The order of the levels of a rounded cone

In the continuum in three dimensions, H = −∇² + V(r) (ħ = 1, mass ½), with V(r) = 100√(1 + r²). A level's label starts with its number of radial nodes plus one. In what order do the lowest levels come, and how short a proof does each step have?

Bounds are rounded outwards (lower ones down, upper ones up), and each staircase's heights away from the curve that it bounds, sometimes with an extra margin. Gaps between levels come from the printed numbers.

At a fixed energy ε, the reduced radial function obeys w″ = Qw, with Q = ℓ(ℓ + 1)/r² + (V − ε). By Sturm's theorem its zeros count the sector's levels below ε, and raising Q can only remove zeros. So a staircase above Q can prove that one level is below ε, and a staircase below Q that the next is above. The table lists consecutive levels from a validated integration, with the running number of states, not counting spin. It then gives the uncertified kinetic energy, the gap to the next level, between the middles of their intervals and relative to the lower one's kinetic energy, a separating ε, and the fewest steps found for the two staircases, with at most 60 each and round radii.

level | E between | states | ⟨T⟩ | gap | ε | steps
1s | 120.389 and 120.390 | 1 | 9.83 | 133% | 127 | 5 + 2
1p | 133.48 and 133.49 | 4 | 15.9 | 77% | 140 | 8 + 5
2s | 145.711 and 145.712 | 5 | 21.3 | 2.4% | – | none found
1d | 146.222 and 146.223 | 10 | 21.7 | 54% | 152 | 8 + 8
2p | 157.856 and 157.857 | 13 | 26.6 | 2.9% | – | none found
1f | 158.629 and 158.630 | 20 | 27.3 | 39% | 164 | 9 + 7
3s | 169.313 and 169.314 | 21 | 31.4 | 1.4% | – | none found
2d | 169.746 and 169.747 | 26 | 31.8 | 3.1% | – | none found
1g | 170.730 and 170.731 | 35 | 32.5 | – | – | –

Three of these pairs of staircases are written out below. On a step of height ±k², let a be k times its length. Then y = w′/w becomes k(y + k tanh a)/(k + y tanh a) for +k², and k(y − k tan a)/(k + y tan a) for −k². w starts at zero, and the last step adds a zero if it's entered with y < −k. A wall is an infinitely high step, which starts w at zero or ends the count. Each row gives the radius where a step ends, its height (proved in interval arithmetic), a, the new y and the zeros so far. The proof itself uses unrounded a and y.

For 1p < 140, Q = 2/r² − 140 + 100√(1 + r²), and a staircase above Q must give at least one zero:
r | height | a | y | zeros
0.125 | wall | – | ∞ | 0
0.23 | 88.8 | 0.9895 | 12.45 | 0
0.33 | 0.5 | 0.07071 | 5.572 | 0
0.64 | −16.3 | 1.252 | −1.283 | 0
0.77 | −10.4 | 0.4192 | −3.307 | 0
0.95 | 0.2 | 0.08050 | −8.057 | 0
1.4 | 33.1 | 2.589 | 6.156 | 1
∞ | wall | – | – | 1

For 2s > 140, Q = 100√(1 + r²) − 140, and a staircase below Q must give at most one zero:
r | height | a | y | zeros
0.61 | −40.1 | 3.863 | 7.202 | 1
0.78 | −22.9 | 0.8135 | 0.8256 | 1
0.92 | −13.2 | 0.5086 | −1.065 | 1
1.1 | −4.2 | 0.3689 | −2.325 | 1
∞ | 8.6 | – | k ≈ 2.933 | 1

For 1d < 152, Q = 6/r² − 152 + 100√(1 + r²), and a staircase above Q must give at least one zero:
r | height | a | y | zeros
0.225 | wall | – | ∞ | 0
0.36 | 69.1 | 1.122 | 10.28 | 0
0.48 | 0.6 | 0.09295 | 4.643 | 0
0.79 | −14.9 | 1.197 | −1.277 | 0
0.93 | −8.4 | 0.4058 | −3.111 | 0
1.1 | 1.7 | 0.2217 | −5.891 | 0
1.45 | 27 | 1.819 | 12.72 | 1
∞ | wall | – | – | 1

For 2p > 152, Q = 2/r² − 152 + 100√(1 + r²), and a staircase below Q must give at most one zero:
r | height | a | y | zeros
0.16 | 27.3 | 0.8360 | 7.642 | 0
0.26 | −19.1 | 0.4370 | 3.083 | 0
0.78 | −32.5 | 2.964 | 4.543 | 1
0.89 | −21.9 | 0.5148 | 1.224 | 1
1 | −15.7 | 0.4359 | −0.5434 | 1
1.1 | −8.6 | 0.2933 | −1.514 | 1
1.25 | −1.7 | 0.1956 | −2.301 | 1
∞ | 9.3 | – | k ≈ 3.050 | 1

For 1f < 164, Q = 12/r² − 164 + 100√(1 + r²), and a staircase above Q must give at least one zero:
r | height | a | y | zeros
0.29 | wall | – | ∞ | 0
0.42 | 82.9 | 1.184 | 10.99 | 0
0.52 | 12.5 | 0.3536 | 5.931 | 0
0.61 | −6.9 | 0.2364 | 3.431 | 0
0.9 | −14.6 | 1.108 | −1.510 | 0
1.05 | −8.1 | 0.4269 | −3.697 | 0
1.2 | 0.6 | 0.1162 | −8.053 | 0
1.65 | 33.4 | 2.601 | 6.180 | 1
∞ | wall | – | – | 1

For 3s > 164, Q = 100√(1 + r²) − 164, and a staircase below Q must give at most two zeros:
r | height | a | y | zeros
0.52 | −64.1 | 4.163 | 4.899 | 1
0.92 | −51.3 | 2.865 | 8.603 | 2
1.05 | −28.2 | 0.6903 | 1.804 | 2
1.15 | −19.1 | 0.4370 | −0.1994 | 2
1.25 | −11.7 | 0.3421 | −1.447 | 2
1.4 | −4 | 0.3000 | −2.662 | 2
∞ | 8 | – | k ≈ 2.828 | 2